Exactly solvable pieces for the spin-5/2 Heisenberg model on the triangle-decorated dice lattice, J = (1, −3/4, 1)

Spins 5/2 sit on the infinite dice lattice with an extra site joined to both ends of every bond. Its 2D cell has nine sites (A, B1, B2, C1 to C6), and B1(1,0) is B1 shifted by (1,0) cells. Each cell's 18 bonds form three symmetry classes:
class 1, J₁ = 1: A–B1, A–B1(1,0), A–B1(0,1), A–B2, A–B2(−1,0), A–B2(0,−1) (original bonds, making a connected net)
class 2, J₂ = −3/4: B1–C1, B1–C3(0,−1), B1–C4, B2–C2, B2–C5, B2–C6(0,1) (making three-arm stars)
class 3, J₃ = 1: A–C1(1,0), A–C2, A–C3, A–C4, A–C5(−1,0), A–C6 (making six-arm stars)
H = Σ J Sᵢ·Sⱼ counts each bond once, with ħ = 1. Bound the ground-state energy per site, e.

Decimal bounds are rounded outwards (lower ones down, upper ones up). Gaps and percentages come from the printed numbers.

Let cₖ be the mean of ⟨S·S⟩ over class k. The classes have 2/3, 2/3 and 2/3 bonds per site, so e = (2/3)c₁ − (1/2)c₂ + (2/3)c₃. An operator inequality on a small piece, averaged over its symmetry copies, constrains c₁, c₂ and c₃ in any state. Minimizing e under such constraints gives a lower bound. A piece's sites are numbered as listed, and a sum of spins shares its letter with its quantum number.

Single bonds allow −35/4 ≤ c₁, c₂, c₃ ≤ 25/4, so e ≥ −355/24, with the optimum c = (−35/4, 25/4, −35/4).

Stars.
(a) On the twelve-arm star {A, B1, B2, C2, C3, C4, C6, B1(1,0), B1(0,1), B2(−1,0), B2(0,−1), C1(1,0), C5(−1,0)}, K = S₂+…+S₁₃ and T = S₁+K give S₁·K = (1/2)T(T+1) − (1/2)K(K+1) − 35/8, with minimum −155/2 at (K, T) = (30, 55/2) (next −75 at (29, 53/2), then −145/2 at (28, 51/2)). Its six class-1 and six class-3 bonds give 6c₁ + 6c₃ ≥ −155/2, which the last optimum's −105 violates.
By c₂ ≤ 25/4 and (a), e = (1/2)(−c₂) + (1/9)(6c₁ + 6c₃) ≥ −25/8 − 155/18 = −845/72, now at c = (−25/4, 25/4, −20/3).

Simplices gain nothing, as c = (−25/4, 25/4, −20/3) still satisfies the one inequality kept for these pieces: c₁ + c₂ + c₃ ≥ −51/4, from equal weights on the triangle {A, B1, C4}.

Complete multipartite pieces.
(b) On the square {A, A(1,0), B2, B1(1,0)} (opposite corners first), K = S₁+S₂, L = S₃+S₄ and T = K+L give K·L = (1/2)T(T+1) − (1/2)L(L+1) − (1/2)K(K+1), with minimum −30 at (K, L, T) = (5, 5, 0) (next −29 at (5, 5, 1)). Its four bonds of class 1 give 4c₁ ≥ −30, which the last optimum's −25 satisfies.
They gain nothing, as c = (−25/4, 25/4, −20/3) still satisfies the one inequality kept for these pieces.

Pieces with weighted inner bonds.
(c) On the 5-site piece {A, B1, C3, B2, C2}, K = S₄+S₅, L = S₂+S₃+K and T = S₁+L give 2S₁·L + S₄·S₅ = T(T+1) − L(L+1) + (1/2)K(K+1) − 35/2, with minimum −195/4 at (K, L, T) = (4, 9, 13/2) and (5, 10, 15/2) (next −191/4 at (3, 8, 11/2)). Its bonds 1–2, 1–4 (class 1), 4–5 (class 2) and 1–3, 1–5 (class 3), counted with their weights, give 4c₁ + c₂ + 4c₃ ≥ −195/4, which the last optimum's −545/12 satisfies.
They gain nothing, as c = (−25/4, 25/4, −20/3) still satisfies all 126 inequalities kept for these pieces. The others aren't listed here.

Trial states give upper bounds.
Put B1, B2, C1, C2, C3, C4, C5 and C6 down and A up in every cell. Then 6 of 6, 0 of 6 and 6 of 6 bonds are antiparallel, so c = (−25/4, 25/4, −25/4) and e ≤ −275/24 < −11.4583.
On each antiparallel bond, with i up and j down, now apply exp(−2iθ SˣᵢSʸⱼ), and write s = sin θ, u = cos θ. These gates commute, and a partner of spin S shortens a site's mean spin by u^(2S). Summing 2S over a site's partners gives m = 60 (A), 15 (B1, B2) and 5 (C1, C2, C3, C4, C5, C6). With g = uᵐ⁻¹, a gated bond's ⟨S·S⟩ is multiplied by gᵢgⱼ + s(gᵢ + gⱼ), and any other's by u^(2S) for each partner that its ends don't share:
  c₁ = −(25/4)u⁷³ − (25/4)su¹⁴ − (25/4)su⁵⁹
  c₂ = (25/4)u¹⁰
  c₃ = −(25/4)u⁶³ − (25/4)su⁴ − (25/4)su⁵⁹
At s = 0.03, c ≈ (−6.41684, 6.22193, −6.44497) and e ≤ −11.6855.

Each row keeps the pieces above it, except in the last column. Gaps run from the exact fractions above to the −11.6855 of the gated state, relative to its magnitude.
pieces added | inequalities kept for these pieces (the strongest for each left side) | e ≥ | gap | e ≥ from these and single bonds
single bonds | 6 | −14.7917 | 27% | −14.7917
stars | 14 | −11.7362 | 0.43% | −11.7362
simplices | 1 | −11.7362 | 0.43% | −14.7917
complete multipartite pieces | 1 | −11.7362 | 0.43% | −13.9584
pieces with weighted inner bonds | 126 | −11.7362 | 0.43% | −12.2917
The last column also rests on:
  for complete multipartite pieces, e = (1/2)(−c₂) + (2/3)c₃ + (1/6)(4c₁) ≥ −25/8 − 35/6 − 5 = −335/24
  for pieces with weighted inner bonds, e = (2/3)(−c₂) + (1/6)(4c₁ + c₂ + 4c₃) ≥ −25/6 − 65/8 = −295/24
Of the inequalities kept in all rows together, 138 aren't printed above, as no bound in the table needs them.

So −11.7362 ≤ e ≤ −11.6855. The gated state leaves slack 0.0281 in c₂ ≤ 25/4 and 0.3291 in (a). Multiplied by 1/2 and 1/9, that is 28% and 72% of the gap of 0.0507. With e ≤ −11.6855, single bonds and the lettered inequalities force −7.500 ≤ c₁ ≤ −4.090; c₂ ≥ 6.148; c₃ ≤ −5.340.

Varying J₃ alone also uses:
  6c₁ ≥ −40, from equal weights on the six-arm star {A, B1, B2, B1(1,0), B1(0,1), B2(−1,0), B2(0,−1)}
  6c₃ ≥ −40, from equal weights on the six-arm star {A, C2, C3, C4, C6, C1(1,0), C5(−1,0)}
The bound is then a broken line:
J₃ | optimal c | e ≥
0 to 1 | (−20/3, 25/4, −25/4) | −545/72 − (25/6)J₃
1 to 2 | (−25/4, 25/4, −20/3) | −175/24 − (40/9)J₃